Necessary and sufficient conditions for the well e^(−r²) − e^(−4r²) to bind in two dimensions

In the continuum in two dimensions, H = −∇² − g v(r) (ħ = 1, mass ½), with v(r) = e^(−r²) − e^(−4r²). For angular momenta m = 1, 2, 3, 4, 6, 7 and 15, bound the coupling at which the first bound state appears.

Bounds and their coefficients are rounded outwards (lower bounds down, sufficient couplings up). The table of lower bounds and the errors come from the printed numbers.

With t = ln r and λ = m, a sector binds exactly when some w(t), which stands for the radial function, has ∫(w′² + λ²w²) dt < g∫q w² dt, where q = r²v. Hölder's inequality and the sharp Sobolev inequality on the line then require g^p I(p) ≥ C(2λ)^(2p−1), with I(p) = ∫q^p dt and C = p^p Γ(p)²/((p − 1)^(p−1) Γ(2p)) (Glaser–Martin–Grosse–Thirring). p = 1 is Bargmann's condition.

I(1) = ∫ r(e^(−r²) − e^(−4r²)) dr = 3/8 = 0.375, so g ≥ 16λ/3
I(5/4) = ∫ r^(3/2) (e^(−r²) − e^(−4r²))^(5/4) dr ≈ 0.257594, so g ≥ 7.6315λ^(6/5)
I(3/2) = ∫ r²(e^(−r²) − e^(−4r²))^(3/2) dr ≈ 0.180848, so g ≥ 7.9855λ^(4/3)
I(2) = ∫ r³(e^(−r²) − e^(−4r²))² dr = 297/3200 = 0.0928125, so g ≥ 7.5804λ^(3/2)
I(3) = ∫ r⁵(e^(−r²) − e^(−4r²))³ dr = 415/15552 ≈ 0.0266847, so g ≥ 6.4618λ^(5/3)
I(4) = ∫ r⁷(e^(−r²) − e^(−4r²))⁴ dr = 22882011816483/2808830402560000 ≈ 0.00814646, so g ≥ 5.7114λ^(7/4)
I(6) = ∫ r¹¹(e^(−r²) − e^(−4r²))⁶ dr = 78464166359381/94850468536320000 ≈ 0.000827241, so g ≥ 4.8696λ^(11/6)
p → ∞ is Hardy's bound. q peaks at r ≈ 1.06, where dq/dr = (2r − 2r³)e^(−r²) + (8r³ − 2r)e^(−4r²) vanishes, and q ≤ 0.35275 gives g ≥ 2.8348λ².

The resulting lower bounds on g are:
m | p = 1 | 5/4 | 3/2 | 2 | 3 | 4 | 6 | ∞
1 | 5.33 | 7.63 | 7.985 | 7.58 | 6.46 | 5.71 | 4.86 | 2.83
2 | 10.6 | 17.5 | 20.1 | 21.440 | 20.51 | 19.2 | 17.3 | 11.3
3 | 16.0 | 28.5 | 34.5 | 39.3 | 40.32 | 39.0 | 36.4 | 25.5
4 | 21.3 | 40.2 | 50.7 | 60.6 | 65.13 | 64.61 | 61.8 | 45.3
6 | 32.0 | 65.5 | 87.0 | 111 | 128.0 | 131.37 | 130.0 | 102
7 | 37.3 | 78.8 | 106 | 140 | 165.5 | 172.0 | 172.52 | 138
15 | 80.0 | 196 | 295 | 440 | 589 | 652 | 697 | 637

Any trial w gives a sufficient coupling, the left side's integral over the right's. Calogero's has a kink at r = R, and the Sobolev optimizers are smooth.
m = 1: min(r/R, R/r) with R = 1 gives 2/0.21153, or 9.46. √sech(2 ln(r/0.99)) gives (3π/4)/0.293704, or 8.0224.
m = 2: min(r/R, R/r)² with R = 1 gives 4/0.14105, or 28.4. sech(2 ln r) gives (16/3)/0.247592, or 21.541.
m = 3: min(r/R, R/r)³ with R = 1 gives 6/0.10379, or 57.9. sech²(3 ln(r)/2) gives (48/5)/0.235395, or 40.79.
m = 4: min(r/R, R/r)⁴ with R = 1 gives 8/0.081388, or 98.3. sech²(2 ln r) gives (64/5)/0.195500, or 65.48.
m = 6: min(r/R, R/r)⁶ with R = 1 gives 12/0.056308, or 214. sech³(2 ln r) gives (768/35)/0.166007, or 132.19.
m = 7: min(r/R, R/r)⁷ with R = 1 gives 14/0.048681, or 288. sech⁵(7 ln(r)/5) gives (1024/33)/0.177877, or 174.5.
m = 15: min(r/R, R/r)¹⁵ with R = 1 gives 30/0.023170, or 1295. sech⁸(15 ln(r)/8) gives (196608/2431)/0.113126, or 715.0.

A validated node count gives the true thresholds, and relative errors are measured from the middle of its interval. The table has them for the better upper bound and for the best finite p above. Its last columns share out the latter's loss, unless that is negligible, between the two inequalities, in the true state (uncertified).
m | between | upper bound's error | p | its error | Hölder's share | Sobolev's
1 | 8.01610 and 8.01611 | 0.079% | 3/2 | 0.39% | 85% | 15%
2 | 21.5148 and 21.5149 | 0.12% | 2 | 0.35% | 78% | 22%
3 | 40.593 and 40.594 | 0.48% | 3 | 0.67% | 64% | 36%
4 | 65.294 and 65.295 | 0.28% | 3 | 0.25% | 69% | 31%
6 | 131.639 and 131.640 | 0.42% | 4 | 0.20% | 63% | 37%
7 | 173.298 and 173.299 | 0.69% | 6 | 0.45% | 55% | 45%
15 | 710.56 and 710.57 | 0.62% | 6 | 1.9% | 52% | 48%